Temple and Schur bounds for Ni₄Cr as a bow tie

Site 1 is Cr³⁺ (s = 3/2); sites 2, 3, 4, 5 are Ni²⁺ (s = 1). H = Σ J Sᵢ·Sⱼ over 6 bonds (model values, cm⁻¹):
J = 16 on 1–2, 1–4, 1–5
J = 12 on 1–3
J = 10 on 4–5
J = 6 on 2–3
Bound E(S), the lowest energy of total spin S, and find the ground state's spin.

Bounds are rounded outwards (lower ones down, upper ones up), and the squared elements w and the terms of Schur's sum are rounded up. Errors and differences come from the printed numbers.

With S(…) summing spins, H is H₀ = 6 S₂·S₃ + 10 S₄·S₅ + 16 S₁·S(2,3,4,5) plus V = −4 S₁·S₃. If S(2,3), S(4,5) and S(2,3,4,5) have spins a, b and c, H₀ has Kambe's levels ε = 3 a(a+1) + 5 b(b+1) − 8 c(c+1) + 8 S(S+1) − 62. Also −4 S₁·S₃ ≥ −4×(3/2)×1 = −6.

By Weyl, a sector's nth level is at least its nth ε − 6; ρ is this bound for n = 2. Its first Kambe state has ⟨H⟩ = η ≥ E, where each bond of V adds J × projection factors × the dot product of the groups it joins. V's squared elements w to other states follow from 6j symbols, and only nonzero ones are listed. Temple gives E ≥ η − Σw/(ρ − η) if η < ρ. The Schur complement gives E ≥ L if L < ρ and Σ w/(ε − 6 − L) ≤ η − L.

S = 5/2, 16 multiplets: (a, b, c) = (2, 2, 4) at ε = −104, (2, 1, 3) at −60, (1, 2, 3) at −52, (2, 2, 3) at −40, …
  η = −104 − 4×(1/4)×(−15/2) = −96.5, and ρ = −66.
  To (1, 2, 3) at −52: w = 4²×135/224 < 9.643
  To (2, 2, 3) at −40: w = 4²×135/448 < 4.822
  Temple: E ≥ −96.5 − 14.465/30.5 ≥ −96.975.
  Schur: L = −96.844 works, as 9.643/38.844 + 4.822/50.844 ≤ 0.2483 + 0.0949 = 0.3432 ≤ 0.344.

S = 3/2, 18 multiplets: (a, b, c) = (2, 1, 3) at ε = −100, (1, 2, 3) at −92, (2, 2, 3) at −80, (1, 1, 2) at −64, …
  η = −100 − 4×(1/3)×(−6) = −92, and ρ = −98.
  To (1, 1, 2) at −64: w = 4²×21/40 = 8.4
  To (2, 1, 2) at −52: w = 4²×7/40 = 2.8
  Temple fails, as η ≥ ρ.
  Schur: L = −98.001 works, as 8.4/28.001 + 2.8/40.001 ≤ 0.3 + 0.07 = 0.37 ≤ 6.001. Only L < ρ stops L from rising, although V doesn't couple the first state to the second.

S = 1/2, 12 multiplets: (a, b, c) = (1, 1, 2) at ε = −88, (2, 0, 2) at −86, (2, 1, 2) at −76, (0, 2, 2) at −74, …
  η = −88 − 4×(1/4)×(−9/2) = −83.5, and ρ = −92.
  To (2, 1, 2) at −76: w = 4²×27/64 = 6.75
  To (0, 1, 1) at −62: w = 4²×5/12 < 6.667
  To (1, 1, 1) at −56: w = 4²×5/64 = 1.25
  To (2, 1, 1) at −44: w = 4²×1/192 < 0.08334
  Temple fails, as η ≥ ρ.
  Schur: L = −92.001 works, as 6.75/10.001 + 6.667/24.001 + 1.25/30.001 + 0.08334/42.001 ≤ 0.675 + 0.2778 + 0.0417 + 0.002 = 0.9965 ≤ 8.501. Only L < ρ stops L from rising, although V doesn't couple the first state to the second.

Diagonalization certifies −96.79497 ≤ E(5/2) ≤ −96.79496. Errors from that upper end, relative to η − E ≈ −96.5 + 96.79496 = 0.29496, with Schur and Ritz keeping the lowest Kambe states exactly:
  Weyl: ≥ −110 (4477%)
  Temple: ≥ −96.975 (61%)
  1 to 2 states: ≥ −96.844 (17%), ≤ −96.5 (100%)
  3 states: ≥ −96.811 (5.4%), ≤ −96.704 (31%)
  5 states: ≥ −96.79511 (0.051%), ≤ −96.7927 (0.77%)
  9 states: ≥ −96.79497 (<0.01%), ≤ −96.79488 (0.027%)
Second-order perturbation theory, −96.5 − 9.643/52 − 4.822/64 ≈ −96.761, is too high by 12% of η − E.

For other spins Weyl gives E(7/2) ≥ −54 from (2, 2, 4), E(9/2) ≥ 18 from (2, 2, 4), E(11/2) ≥ 106 from (2, 2, 4). That leaves S = 3/2 and 5/2 open. With every sector diagonalized, E(5/2) ≤ −96.79496 and any other spin has E ≥ −92.3479, so 5/2 is lowest, by at least 4.44706 cm⁻¹.